Lowest level of a polyomino of 14 squares with free, attractive and hard walls

· A · · ·
B C · · ·
D E F G H
I J K L M
· N · · ·

In the union of these 14 unit squares, a particle has the energy ∫|∇ψ|² + ∮αψ², so that ∂ψ/∂n + αψ = 0 on the boundary. Here α = ∞ (hard, ψ = 0) along the bottom of KLM; α = −0.5 along the bottom of I and the right of HM; and α = 0 (free, or Neumann) on every other wall. Bound the lowest eigenvalue λ, in the continuum, and decide its sign. How does λ respond to a change of one wall?

Bounds are rounded outwards (lower ones down, upper ones up). Gaps come from the printed numbers.

Along a straight run of squares, the energy per unit probability is at least the lowest level of an interval with the same length and end coefficients.

direction | runs | length | α at the ends | level ≥
along x | A, N | 1 | 0, 0 | 0
along x | BC | 2 | 0, 0 | 0
along x | DEFGH, IJKLM | 5 | −0.5, 0 | −0.2565
along y | ACEJN | 5 | 0, 0 | 0
along y | BDI | 3 | −0.5, 0 | −0.2923
along y | FK, GL, HM | 2 | 0, ∞ | 0.6168

No square's two runs are cheaper than D's, so slicing gives λ ≥ −0.5488.

From above, try a piecewise bilinear ψ with these corner values:

 · 16 16  ·  ·  ·
15 15 15  ·  ·  ·
15 14 11  6  5  7
14 12  8  4  4  5
19 11  0  0  0  0
 ·  5  7  ·  ·  ·

Summed over A to N, ∫|∇ψ|² = (6 + 4 + 60 + 28 + 112 + 160 + 16 + 28 + 210 + 508 + 256 + 96 + 124 + 292)/6 = 950/3 and ∫ψ² = (8652 + 7834 + 6834 + 6820 + 4612 + 1972 + 820 + 1006 + 7152 + 2404 + 448 + 192 + 244 + 1294)/36 = 12571/9. The integral of ψ² is 275 where α = −0.5. So λ ≤ 3225/25142 ≤ 0.1283.

Hersch's method gives each shared edge its own number p, and adds p∫ψ² over that edge to the energy on one side and −p∫ψ² on the other, which changes nothing in total. Each square then separates into intervals with these Robin coefficients at their ends (α at walls), and λ is at least the lowest square's level. The table gives each interval's two coefficients and its ground state, with rounded constants and coordinates measured within the square, and adds up the exact levels, each rounded down.

square | x ends: ground state | y ends: ground state | level ≥
A | (0, 0): 1 | (0.02, 0): cos(0.141(1−y)) | 0.0198
B | (0, 0.07): cos(0.262x) | (−0.05, 0): cosh(0.225(1−y)) | 0.0683 − 0.0509 = 0.0174
C | (−0.07, 0): cosh(0.268(1−x)) | (0.12, −0.02): cos(0.307y − 0.37) | −0.0717 + 0.0944 = 0.0227
D | (0, 0.22): cos(0.453x) | (−0.21, 0.05): cosh(0.424(1−y) + 0.12) | 0.2047 − 0.1800 = 0.0247
E | (−0.22, 0.51): cos(0.402x + 0.50) | (−0.02, −0.12): cosh(0.380y − 0.053) | 0.1619 − 0.1443 = 0.0176
F | (−0.51, 0.5): cosh(0.516(1−x) + 2.1) | (0.33, 0): cos(0.545(1−y)) | −0.2659 + 0.2966 = 0.0307
G | (−0.5, 0): cosh(0.772(1−x)) | (0.79, 0): cos(0.787(1−y)) | −0.5956 + 0.6196 = 0.0240
H | (0, −0.5): cosh(0.772x) | (0.78, 0): cos(0.783(1−y)) | −0.5956 + 0.6135 = 0.0179
I | (0, 0.54): cos(0.675x) | (−0.5, 0.21): cosh(0.660(1−y) + 0.33) | 0.4554 − 0.4360 = 0.0194
J | (−0.54, 1.23): sin(0.145(1−x) + 0.12) | (−0.02, 0.02): exp(−0.02y) | 0.0209 − 0.0004 = 0.0205
K | (−1.23, 0.49): cosh(1.31(1−x) + 0.39) | (∞, −0.33): sin(1.33y) | −1.7265 + 1.7611 = 0.0346
L | (−0.49, 0): cosh(0.763(1−x)) | (∞, −0.79): sin(0.777y) | −0.5815 + 0.6041 = 0.0226
M | (0, −0.5): cosh(0.772x) | (∞, −0.78): sin(0.795y) | −0.5956 + 0.6316 = 0.0360
N | (0, 0): 1 | (0, 0.02): cos(0.141y) | 0.0198

Hence λ ≥ 0.0174, set by B. Subdividing tightens this. Each row below uses the optimal p on its grid for the lower bound, and Rayleigh–Ritz with piecewise biquadratic functions for the upper one. The best trial state's kinetic energy is 0.212. Graded parts grow as 1:3:5:… from both ends.

parts per side | numbers p | functions | lower | upper | gap/kinetic energy | time
1 | 18 | 70 | 0.0209 | 0.0927 | 34% | 10 ms
2 equal | 92 | 252 | 0.0409 | 0.0834 | 20% | 20 ms
4 graded | 408 | 952 | 0.0570 | 0.0756 | 8.8% | 60 ms
8 graded | 1712 | 3696 | 0.0650 | 0.0727 | 3.6% | 0.2 s
16 graded | 7008 | 14560 | 0.0684 | 0.0715 | 1.5% | 1.2 s

The attraction is too weak to pull λ below zero, which the printed certificate is the first to prove.

With a single wall changed, the same two methods give these enclosures of λ, for seven of the twelve walls.

wall | α | lower | upper
bottom of KLM | ∞ → 0 | −0.2520 | −0.2519
right of HM | −0.5 → 0 | 0.0727 | 0.0773
bottom of I | −0.5 → 0 | 0.1398 | 0.1428
right of AC | 0 → ∞ | 0.244 | 0.257
top of FGH | 0 → ∞ | 0.154 | 0.166
top of B | 0 → ∞ | 0.228 | 0.240
right of N | 0 → ∞ | 0.1098 | 0.1105